Delsarte–Yudin and Cohn–Woo three-point bounds for 28 axes on ℝP⁵ with the Yukawa repulsion exp(−5r)/r

N = 28 undirected axes in ℝ⁶ act as classical particles. Two at an angle θ have the distance r = sin θ. The energy E sums exp(−5r)/r over all 378 pairs, and E₀ is its minimum.

Bounds are rounded outwards (lower ones down, upper ones up). The percentages that pairs and triples leave or close come from the printed bounds.

Write exp(−5r)/r as f(t), with t = cos²θ. The zonal polynomials of ℝP⁵ are P₁ = (6t − 1)/5, P₂ = (80t² − 48t + 3)/35, P₃ = (112t³ − 120t² + 30t − 1)/21, P₄ = (2304t⁴ − 3584t³ + 1680t² − 240t + 5)/165, … By the addition theorem, each structure factor S_k = 1 + (1/14) Σ_pairs P_k(t) is a sum of squares. For h = Σ c_k P_k,
E = 392 c₀ − 14 h(1) + Σ_pairs (f − h) + 14 Σ_(k≥1) c_k S_k,
so E₀ ≥ 392 c₀ − 14 h(1) if h ≤ f and c₁, c₂, … ≥ 0.

Where should h touch f? The uniform moments are ⟨t^j⟩ = 1/6, 1/16, 1/32, … If S₁ to S_m vanished, a particle's 27 partners would have Σ t^j = 28⟨t^j⟩ − 1 = 11/3, 3/4, −1/8, … up to j = m. Rule m, the Gauss or Radau quadrature for these sums, puts w partners at each root t of a polynomial. As f's derivatives are nonnegative, its Hermite interpolant there is an h ≤ f. Each has c_k ≥ 0, and proves E₀ ≥ 14 Σ w f. The last column is the rule's own 1 + Σ w P_(m+1)(t), which no real configuration can make negative. All entries are calculated from the unrounded t and w.
m | polynomial | t (w) | f(t) | lower bound | S_(m+1)
1 | 81t − 11 | 0.136 (27) | 0.01030 | 3.895 | −0.58
2 | t(44t − 9) | 0 (9.07), 0.205 (17.93) | 0.006738, 0.01297 | 4.1113 | 1.5
At m = 3, 20t² + 18t − 3 has a root outside (0, 1). Rule 2 has S₄ = 1.2, S₅ = 0.45, S₆ = 1.5, S₇ = 0.80, S₈ = 0.97, and nothing negative up to k = 14, so by duality those degrees add nothing.

For an explicit h of degree 2, round the nodes to 0, 0.2, 0.2 (doubled where h is tangent). Calculated unrounded and shown to 6 decimals, f's divided differences are
order 0: 0.006738, 0.012771, 0.012771
order 1: 0.030166, 0.043679
order 2: 0.067562
h = 0.006738 + 0.030166t + 0.067562t(t − 0.2)
= 0.006738 + 0.016654t + 0.067562t²
= 0.013736 + 0.047659 P₁ + 0.029558 P₂.
Here f − h = t(t − 0.2)² f⁽³⁾(ξ)/6 ≥ 0, h(1) = 0.09095 and E₀ ≥ 4.111.

Could real particles follow rule 2? Call its shells A, B. The polynomials ℓ_a = Σ ℓ_ak P_k that are 1 on shell a and 0 on the others are 0.1852 − 4.0741 P₁, 0.8148 + 4.0741 P₁. Sums of their products would be uniform averages, so a pair in shell c, at t, would carry 28 Σ ℓ_ak ℓ_bk P_k(t)/n_k − ℓ_a(1)δ_bc − ℓ_b(1)δ_ac triangles with the other sides a and b, where n_k = 1, 20 counts harmonics. The table uses the unrounded t and ℓ.
ab on c | Gram determinant (best signs) | count
AA on A | 1 | 4.091
AB on A | 0.795 | 3.984
BB on A | 0.591 | 13.942
AA on B | 0.795 | 2.016
AB on B | 0.591 | 7.058
BB on B | 0.571 | 9.868
The counts aren't all integers.

For three distinct particles x, y, z let u = x·y, v = x·z, p = y·z − uv and q = (1 − u²)(1 − v²). The zonal polynomials of the azimuths about x become Q₀ = 1, Q₁ = p, Q₂ = (5p² − q)/4, Q₃ = (7p³ − 3pq)/4, Q₄ = (21p⁴ − 14p²q + q²)/8, Q₅ = (33p⁵ − 30p³q + 5pq²)/8, … Averaged over triples, for i, j of the parity of k, M_k[i, j] = 26⟨u^i v^j Q_k⟩ + ⟨u^(i+j) (1 − u²)^k⟩ is positive semidefinite, by the same addition theorem, and the Gram determinant requires q ≥ p². A semidefinite program adds this up to total degree D, and interval arithmetic verifies its bound (D = 24 lost precision and is left out).
D | moments | nearest shells t (w) with w > 0.06, uncertified | lower bound | seconds
8 | 14 | 0 (9.1), 0.2 (17.9) | no gain | 0.3
12 | 33 | 0 (9.1), 0.2 (17.9) | no gain | 0.3
16 | 63 | 0 (9.1), 0.2 (17.9) | no gain | 1.1
20 | 107 | 3×10⁻⁵ (9), 0.2 (16.7), 0.25 (1.3) | 4.1128 | 3.2

The best of 1000 numerical descents has, numerically, 10 kinds of site, with t from 4×10⁻⁶ to 0.315. Its verified energy gives 4.1128 ≤ E₀ ≤ 4.1353. Random positions average 7.449, so the correlation energy (the amount that the upper bound saves) is 3.314. Pairs alone leave 0.72% of the correlation energy. Triples close 0% of that at D = 8, 0% at D = 12, 0% at D = 16 and 6.3% at D = 20, leaving 0.68%.

At D = 20 the gain over pairs (uncertified) falls to 72% without M₁, 4% without M₂ and 63% without M₃. It stays above 95% without any one of q ≥ p², M₀, M₄ and M₅. These tests don't cover the other constraints. S₁ to S₄ are 0, 0, 1.5, 1.2 in the relaxed optimum (where 0 means under 10⁻⁴) and 0.00039, 0.013, 1.5, 1.1 in the trial. On the trial, the certificate's slack comes from M₈ (27%), penalized triangles (22%), M₃ (21%), M₂ (12%), M₅ (7%), M₄ (6%) and smaller terms (5%). No pair's slack can exceed the gap, so interval bounds on it show that a ground state has every r ≥ 0.37.